Lower bounds from spin-reflection positivity for an acyclic C₁₁H₁₃ radical in the Pariser–Parr–Pople model

The molecule is C₁₁H₁₃, with the SMILES [CH2]C(=C)C=CC(=C)C(=C)C=C. Its 11 carbons, numbered in that order, have one π orbital each, and the 10 bonds are 1–2–3, 4–5–6–7, 8–9, 10–11, 2–4, 6–8 and 8–10. The Hamiltonian is H = −t Σ hᵢⱼ + U Σ nᵢ↑nᵢ↓ + Σ Vᵢⱼ(nᵢ − 1)(nⱼ − 1), where hᵢⱼ = Σσ (c†ᵢσ cⱼσ + h.c.) hops along a bond. Here t = 2.4 eV and U = 11.13 eV. The geometry is idealized as flat, with bonds of 1.4 Å and 120° angles; 1–2–4–5, 2–4–5–6, 4–5–6–8, 5–6–8–10 and 6–8–10–11 are trans. The last sum has each pair of atoms once. At r Å apart, Vᵢⱼ is the Mataga–Nishimoto form U/(1 + Ur/14.4) rounded to 0.01 eV, which at the shortest distances gives 5.35 eV at 1.40 Å, 3.87 eV at 2.425 Å and 3.52 eV at 2.80 Å.

E(M) is the lowest energy of this finite lattice model with 11 π electrons and Sᶻ = M, that is, with total spin at least M. We certify these energies and the spin gap.

Bounds are rounded outwards (lower ones down, upper ones up), unless marked ≈. Differences and percentages come from the printed numbers, and errors marked < are rounded up.

Atoms 1, 3, 4, 6, 9 and 10 form one sublattice, against five in the other, and we start from half the difference, M = 1/2. Exchange particles and holes for the down spins, with a sign on one sublattice. A state becomes a 462×462 matrix W, indexed by the occupations a of six up electrons and b of six down holes. H acts as L(W) = TW + WT + D∘W, where T is the spinless hopping, ∘ multiplies entries, and D(a, b) = ½Σᵢⱼ Vᵢⱼ(aᵢ − bᵢ)(aⱼ − bⱼ) with Vᵢᵢ = 11.13 eV. Moving one electron from atom 1 to 2 costs D = 11.13 − 5.35 = 5.78 eV. The matrix V has no eigenvalue below 4.57 eV, so the cross term −a·Vb is minus a Gram matrix.

Replacing a Hermitian W by |W| can't raise that term and changes no other, so some lowest state has W₀ ⪰ 0 (Lieb). If W ≻ 0 and L(W) ⪰ eW, then E(1/2) tr(W₀W) = tr(W₀L(W)) ≥ e tr(W₀W). This matrix form of Barta's bound needs only 462×462 factorizations for 213,444 amplitudes. The Hückel levels are ±5.126, ±4.325, ±2.993, ±1.589, ±1.068 and 0 eV. W = 1 has L(W) = 2T, so the lowest six give e ≈ 2×(−15.101) = −30.202 eV. The best determinant found gives −15.89361 eV and a converged Lanczos vector −18.06136 eV. Errors below are measured from the latter, as shares of the correlation energy between the two, 2.16775 eV.

The matrix exp(−βT) is a projected spin-density-wave state, and multiplying its entries by exp(−gD), a Jastrow factor, keeps it positive (β and g are in 1/eV). With tr W² = 1 and δ = 10⁻⁷ added to the diagonal, the largest e and the Rayleigh quotient bracket E(1/2) (a dash is below −100):

β | g = 0 | g = 0.02 | g = 0.05 | g = 0.07 | g = 0.1
0.15 | [−21.8, −13.0] | [−22.4, −12.2] | [−23.3, −10.9] | [−23.8, −10.1] | [−24.6, −8.8]
0.3 | [−63, −16.1] | [−25.1, −16.1] | [−20.1, −15.6] | [−20.7, −15.0] | [−21.6, −13.9]
0.4 | [–, −16.3] | [−54, −16.7] | [−19.5, −16.7] | [−19.5, −16.4] | [−20.5, −15.6]
0.7 | [–, −15.4] | [–, −16.4] | [−38, −17.32] | [−23.7, −17.53] | [−19.9, −17.31]
1.5 | [–, −14.4] | [–, −15.6] | [−65, −16.9] | [−47, −17.48] | [−34, −17.64]
3 | [–, −14.1] | [–, −15.4] | [−87, −16.8] | [−69, −17.37] | [−53, −17.60]

The best lower bound here, at β = 0.4 and g = 0.05, errs by 66%, and the best upper bound, at β = 1.5 and g = 0.1, by 19%. The latter state's own lower bound is worse than that of W = 1. Lanczos vectors grown from W = 1 needn't be positive, so δ is tuned for their lower bounds.

steps | least eigenvalue of W | δ | E(1/2) ≥ | error | E(1/2) ≤ | error
4 | −0.03 | 0.1 | −22.93 | 225% | −15.004 | 141%
8 | −0.01 | 0.1 | −20.51 | 113% | −17.457 | 28%
12 | −0.01 | 0.3 | −25.03 | 321% | −17.934 | 5.9%
16 | −0.01 | 0.1 | −25.41 | 339% | −18.043 | 0.85%
24 | −5×10⁻⁴ | 0.01 | −25.81 | 357% | −18.06117 | 0.0088%
32 | −2×10⁻⁵ | 3×10⁻⁴ | −19.39 | 61% | −18.06136 | <0.0005%

After 110 Lanczos steps, W's eigenvalues begin 0.820, 0.297, 0.240, 0.202 and 0.188, and four of the 462 are below 10⁻⁷. With δ = 10⁻⁹ it proves −18.06138 ≤ E(1/2) ≤ −18.06136 eV, in 3.3 s. Other sectors go the same way.

M | size of W | free electrons | E(M) ≥ | E(M) ≤ | E(M) − E(M − 1)
1/2 | 462 | −30.202 | −18.0614 | −18.0613 | –
3/2 | 330 | −28.066 | −16.7829 | −16.7828 | [1.2784, 1.2786]
5/2 | 165 | −24.888 | −14.9733 | −14.9732 | [1.8095, 1.8097]
7/2 | 55 | −18.902 | −11.3910 | −11.3909 | [3.5822, 3.5824]
9/2 | 11 | −10.252 | −6.0648 | −6.0647 | [5.3261, 5.3263]
11/2 | 1 | 0.000 | 0.0000 | 0.0000 | [6.0647, 6.0648]

So the ground state is a doublet, and the lowest state of higher spin is 1.2784 to 1.2786 eV above it, against 2.136 eV for free electrons.